A particle in a wavy disc with the harmonics 1, 3 and 4

A hard wall follows (0.6ρ cos t, ρ sin t), with ρ = 1 + 0.3 cos t − 0.05 cos 3t + 0.05 cos 4t. Bound the lowest eigenvalue λ of the continuum −∇² inside.

Bounds, including those on the sums u and v, are rounded outwards (lower ones down, upper ones up). Percentages come from the printed bounds.

The area is 0.6285π, so Faber–Krahn gives λ ≥ 9.201. In polar coordinates, these two sums solve −∇²ψ = k²ψ exactly, for k = 3.19 and 3.36:

u = J₀(3.19r) + 0.72 J₁(3.19r) cos θ − 0.55 J₂(3.19r) cos 2θ − 0.55 J₃(3.19r) cos 3θ + 0.8 J₄(3.19r) cos 4θ
v = J₀(3.36r) + 0.83 J₁(3.36r) cos θ − 0.4 J₂(3.36r) cos 2θ − 0.59 J₃(3.36r) cos 3θ + 0.51 J₄(3.36r) cos 4θ

Along the part of the wall that symmetry doesn't repeat, with each term rounded to three decimals and left out if that gives zero:

t | r, θ | u on the wall | v on the wall
0° | 0.780, 0.0° | −0.043 + 0.360 − 0.244 − 0.118 + 0.058 = 0.013 | −0.107 + 0.386 − 0.185 − 0.141 + 0.044 = −0.003
15° | 0.812, 24.1° | −0.092 + 0.311 − 0.168 − 0.039 − 0.007 = 0.005 | −0.155 + 0.328 − 0.126 − 0.047 − 0.005 = −0.005
30° | 0.890, 43.9° | −0.201 + 0.206 − 0.010 + 0.103 − 0.089 = 0.009 | −0.257 + 0.205 − 0.007 + 0.121 − 0.067 = −0.005
45° | 0.987, 59.0° | −0.307 + 0.104 + 0.126 + 0.184 − 0.068 = 0.039 | −0.348 + 0.091 + 0.090 + 0.213 − 0.050 = −0.004
60° | 1.077, 70.9° | −0.370 + 0.039 + 0.201 + 0.175 + 0.037 = 0.082 | −0.393 + 0.024 + 0.139 + 0.199 + 0.027 = −0.004
75° | 1.113, 80.9° | −0.387 + 0.013 + 0.236 + 0.100 + 0.136 = 0.098 | −0.401 + 0.005 + 0.160 + 0.112 + 0.099 = −0.025
90° | 1.050, 90.0° | −0.355 + 0.261 + 0.145 = 0.051 | −0.384 + 0.182 + 0.106 = −0.096
105° | 0.892, 99.1° | −0.204 − 0.045 + 0.251 − 0.071 + 0.072 = 0.003 | −0.259 − 0.045 + 0.185 − 0.084 + 0.054 = −0.149
120° | 0.710, 109.1° | 0.074 − 0.129 + 0.176 − 0.080 + 0.010 = 0.051 | 0.009 − 0.142 + 0.135 − 0.097 + 0.008 = −0.087
135° | 0.579, 121.0° | 0.312 − 0.216 + 0.082 − 0.058 − 0.011 = 0.109 | 0.255 − 0.248 + 0.064 − 0.071 − 0.009 = −0.009
150° | 0.516, 136.1° | 0.430 − 0.298 − 0.006 − 0.029 − 0.013 = 0.084 | 0.379 − 0.347 − 0.004 − 0.035 − 0.010 = −0.017
165° | 0.489, 155.9° | 0.478 − 0.372 − 0.091 + 0.011 − 0.001 = 0.025 | 0.431 − 0.435 − 0.071 + 0.014 − 0.001 = −0.062
180° | 0.480, 180.0° | 0.494 − 0.405 − 0.132 + 0.035 + 0.010 = 0.002 | 0.448 − 0.474 − 0.104 + 0.044 + 0.008 = −0.078

A fine grid with a bound on the second derivative proves u ≥ 0.0018 and v ≤ −0.0014 on the whole wall. As v(0) = 1, a nodal domain of v lies inside, so λ ≤ 3.36² = 11.2896. If u were negative somewhere inside, that nodal domain would have the level 3.19², and so by Faber–Krahn an area of at least 0.5683π. For r ≤ 0.25, |Jₘ(x)| ≤ (x/2)ᵐ/m! gives u ≥ J₀(0.7975) − 0.338 > 0. The remaining area 0.566π is too small. So u is positive, and by Barta λ ≥ 3.19² = 10.1761. Linear programs for the coefficients, which must leave a margin for the gaps in the grid, give:

highest order | lower | upper | gap/upper | time
0 | 4.66 | none found | – | 0.2 s
1 | 5.2 | 14.1 | 63% | 0.4 s
2 | 9.3 | 12.5 | 26% | 0.4 s
4 | 10.2 | 11.3 | 9.7% | 0.6 s
7 | 10.62 | 10.89 | 2.5% | 1.0 s
11 | 10.67 | 10.85 | 1.7% | 1.3 s
17 | 10.70 | 10.81 | 1.0% | 1.8 s

The best lower bound, 10.70, beats Faber–Krahn by 16%.